Free energy of the three-species Widom–Rowlinson gas on the simple cubic lattice

The infinite simple cubic lattice has a site at each integer (x,y,z). Bonds join sites that differ by (1,0,0), (0,1,0) or (0,0,1). Each site is empty (0, with n = 0) or holds a particle a, b or c (n = 1). cᵢⱼ is 1 for two particles of different species and otherwise 0. The Boltzmann weight has a factor (1 − cᵢⱼ) for each bond and (1/4)^nᵢ for each site. Z sums these weights on a box of N sites with free boundaries. Bound p = lim (ln Z)/N, which is −βf per site.

Bounds are rounded outwards (lower ones down, upper ones up), and the gaps between them come from the printed numbers.

Label sublattices by x + y + z mod 2, and give the states 0, a, b, c independent probabilities (1, 0, 0, 0) on sublattice 0; (4/7, 1/7, 1/7, 1/7) on sublattice 1, which breaks no exclusion. By Gibbs–Bogoliubov, p is at least any state's entropy plus its mean log weight, here 0.5769 + (3/14) ln(1/4), so p ≥ 0.2798.

Order the sites by z, then y, then x, and write the weight as a product of one factor W per site, which depends on that site and on a few earlier ones, its shield. Summing over the last site turns its W into a number R(shield), and so on backwards, so each site multiplies Z by between min R and max R. Moving a positive factor from some sites in one W to their translates in another leaves p unchanged, and can make R more even. Site 0 is the origin, and its shield is the first k of 1, 2, … = (−1,0,0), (0,−1,0), (0,0,−1), (1,−1,0), (0,1,−1), (1,0,−1), (1,1,−1), (2,−1,0), (0,2,−1), (−1,1,−1). Shield states are listed up to permuting the species. States that break an exclusion within the shield cannot occur, and are left out.

With nothing moved, only the sites that interact with site 0 matter.
W = (1 − c₀₁)(1 − c₀₂)(1 − c₀₃) · (1/4)^n₀, so R(000) = 1 + 3×1/4 = 7/4, R(0ab) = R(a0b) = R(aab) = R(ab0) = R(aba) = R(abb) = R(abc) = 1, and otherwise R = 5/4.
Hence 1 ≤ e^p ≤ 7/4, and 0.000 ≤ p ≤ 0.560.

At k = 3, move factors from 1 to 0; 2 to 0 and 3 to 0.
W = (1 − c₀₁)(1 − c₀₂)(1 − c₀₃) · (1/4)^n₀ · (8/9)^(3n₀ − n₁ − n₂ − n₃), so R(000) = 1 + 3×128/729 = 371/243, R(00a) = R(0a0) = R(a00) = 9/8 + 16/81 = 857/648, R(0aa) = R(a0a) = R(aa0) = 81/64 + 2/9 = 857/576, R(0ab) = R(a0b) = R(ab0) = 81/64, R(aaa) = 729/512 + 1/4 = 857/512, and otherwise R = 729/512.
Hence 81/64 ≤ e^p ≤ 857/512, and 0.235 ≤ p ≤ 0.516.

At k = 4, move factors from 1 to 0; 2 to 0; 3 to 0 and 1,2 to 0,4.
With the exclusion already obeyed on 2–4, W = (1 − c₀₁)(1 − c₀₂)(1 − c₀₃) · (1/4)^n₀ · (6/7)^(c₀₄ − c₁₂ + 3n₀ − n₀n₄ − n₁ + n₁n₂ − n₂ − n₃). The 35 sums run from R(00a0) = 7/6 + 9/49 = 397/294 to R(0aaa) = 49/36 + 1/4 = 29/18.
Hence 397/294 ≤ e^p ≤ 29/18, and 0.300 ≤ p ≤ 0.477.

Next, arbitrary moved factors are optimized for each side separately, the lower one by a local search. The upper bound is then the Markov entropy decomposition, which replaces the entropy per site by that of a site given its shield. Gaps are relative to Δ ≈ 0.350, the midpoint of the best bounds.
k | shield states | p ≥ | p ≤ | gap/Δ | time
3 | 15 | 0.335 | 0.451 | 33% | 0.1 s
4 | 35 | 0.337 | 0.394 | 16% | 0.1 s
5 | 83 | 0.338 | 0.394 | 16% | 0.1 s
6 | 219 | 0.340 | 0.360 | 5.7% | 0.2 s
7 | 451 | 0.340 | 0.360 | 5.7% | 0.5 s
8 | 1,211 | 0.340 | 0.360 | 5.7% | 0.9 s
9 | 3,467 | 0.340 | 0.359 | 5.4% | 2 s
10 | 11,115 | 0.340 | 0.359 | 5.4% | 8 s

Adding (1,0,−1) at k = 6 divides the gap by 2.8, while adding (−1,1,−1) at k = 10 doesn't change it to the digits shown. The Bethe approximation, 0.3513, is not excluded by the bounds. At k = 7, the upper bound is 0.560 with nothing moved, 0.451 with one-site factors, 0.365 with pairs and 0.360 with triples, as with all factors.

The local distribution that attains the k = 10 upper bound has, uncertified, ⟨nᵢ⟩ = 0.222, against 0.214 in the product state. With the weight (1/4)^(nᵢ) changed to w^(nᵢ), the bounds on p are these.
w | product state ≥ | k = 7 ≥ | k = 7 ≤
1/10 | 0.131 | 0.1903 | 0.1946
1/6 | 0.202 | 0.266 | 0.277
1/5 | 0.235 | 0.298 | 0.312
1/4 | 0.279 | 0.340 | 0.360
1/3 | 0.346 | 0.399 | 0.428
2/5 | 0.394 | 0.439 | 0.476
3/5 | 0.514 | 0.537 | 0.596